Certified correlations of the spin-½ Heisenberg asymmetric sawtooth chain

Each cell n ∈ ℤ has spins aₙ and bₙ of length ½ (ħ = 1), and

H = Σₙ [aₙ·bₙ + 2 bₙ·aₙ₊₁ − 0.25 aₙ·aₙ₊₁].

Bound the mean of O = bₙ·aₙ₊₁, averaged over n, in every ground state, and then other correlations.

Bounds, including those on probabilities, are rounded outwards (lower ones down, upper ones up). Widths and probabilities come from the printed bounds.

The spectrum of O runs from −0.75 to 0.25. A matrix-product state of bond dimension χ = 32 has energy at most U = −1.5802 per cell. A ground state of H is a trial state for H + tΣₙO, so if that operator's energy is at least L(t), then t⟨O⟩ ≥ L(t) − U.

For t = 1, that operator is the sum of the translates of

K = 0.1 a₁·b₁ + 0.9 a₂·b₂ + 2.6 b₁·a₂ + 0.4 b₂·a₃ − 0.5 a₁·a₂ + 0.25 a₂·a₃.

The sectors of K begin at −2.3091 for total spin ½, −1.926 for 3/2 and 0.9375 for 5/2. So ⟨O⟩ ≥ (−2.310 + 1.5802)/1 ≥ −0.730.

For t = −0.5, take

K = 0.3 a₁·b₁ + 0.7 a₂·b₂ + 1.1 b₁·a₂ + 0.4 b₂·a₃ − 0.3 a₁·a₂ + 0.05 a₂·a₃.

The sectors of K begin at −1.26604 for total spin ½, −0.841 for 3/2 and 0.5625 for 5/2. So ⟨O⟩ ≤ (−1.267 + 1.5802)/(−0.5) ≤ −0.626.

Averaged over translations, any state's density matrix on the consecutive sites a₁, b₁, a₂, b₂, a₃, b₃, a₄, b₄, a₅, b₅ (written a₁…b₅) has equal marginals on its first and last eight spins. Minimizing the energy over all such matrices, at round values of t picked with hindsight from the optimization below, gives:

t | L(t) | ⟨O⟩
−0.5 | −1.240 | ≤ −0.680
−0.2 | −1.4418 | ≤ −0.692
−0.1 | −1.5113 | ≤ −0.689
0.1 | −1.6520 | ≥ −0.718
0.2 | −1.7231 | ≥ −0.715
0.5 | −1.939 | ≥ −0.718

With t optimized for each side, and shown rounded, the interval closes as follows. Each row rests on separate certificates, which are not printed. Widths are fractions of the operator's spectral range.

best cluster tried of each length, by L(0) | L(0) | best t (lower, upper) | ⟨O⟩ | width | time
a₁b₁a₂ | −1.664 | 4.7, −0.936 | −0.743 to −0.518 | 23% | 0.1 s
a₁…b₂ | −1.664 | 4.7, −0.937 | −0.743 to −0.518 | 23% | 0.03 s
a₁…a₃ | −1.597 | 1.1, −0.48 | −0.729 to −0.628 | 10% | 0.04 s
a₁…b₃ | −1.597 | 1.1, −0.48 | −0.729 to −0.628 | 10% | 0.05 s
a₁…a₄ | −1.5842 | 0.46, −0.28 | −0.720 to −0.674 | 4.6% | 0.06 s
a₁…b₄ | −1.5842 | 0.46, −0.28 | −0.720 to −0.674 | 4.6% | 0.1 s
a₁…a₅ | −1.5813 | 0.226, −0.176 | −0.714 to −0.692 | 2.2% | 0.3 s
a₁…b₅ | −1.5813 | 0.226, −0.176 | −0.714 to −0.692 | 2.2% | 1 s

Without any U, a₁…b₅ allows −0.75 to 0.25; with U = −0.812 (χ = 1), −0.75 to −0.028; with U = −1.528 (χ = 2), −0.749 to −0.593; with U = −1.57983 (χ = 4), −0.716 to −0.690.

The same method bounds other means. The last two columns, from the density matrix that gives L(0) and from the trial state, are uncertified.

operator | spectral range | proved on a₁…b₅ | width | at L(0) | trial state
aₙ·bₙ | 1 | −0.165 to −0.126 | 3.9% | −0.145 | −0.140
bₙ·aₙ₊₁ | 1 | −0.714 to −0.692 | 2.2% | −0.704 | −0.706
aₙ·aₙ₊₁ | 1 | 0.104 to 0.128 | 2.4% | 0.116 | 0.113
aₙ·bₙ₊₁ | 1 | −0.061 to −0.021 | 4.0% | −0.041 | −0.030
bₙ·aₙ₊₂ | 1 | −0.148 to −0.116 | 3.2% | −0.131 | −0.129
aₙ·aₙ₊₂ | 1 | 0.023 to 0.059 | 3.6% | 0.042 | 0.032
aₙ·bₙ₊₂ | 1 | −0.064 to −0.004 | 6.0% | −0.045 | −0.009
bₙ·aₙ₊₃ | 1 | −0.064 to −0.025 | 3.9% | −0.045 | −0.035
aₙ·aₙ₊₃ | 1 | 0.001 to 0.059 | 5.8% | 0.042 | 0.010

These averages over n have consequences. The spins bₙ and aₙ₊₁ are entangled for at least some n, as −0.692 < −0.25, the limit for separable states, and form a singlet with mean probability 94.2 to 96.4%.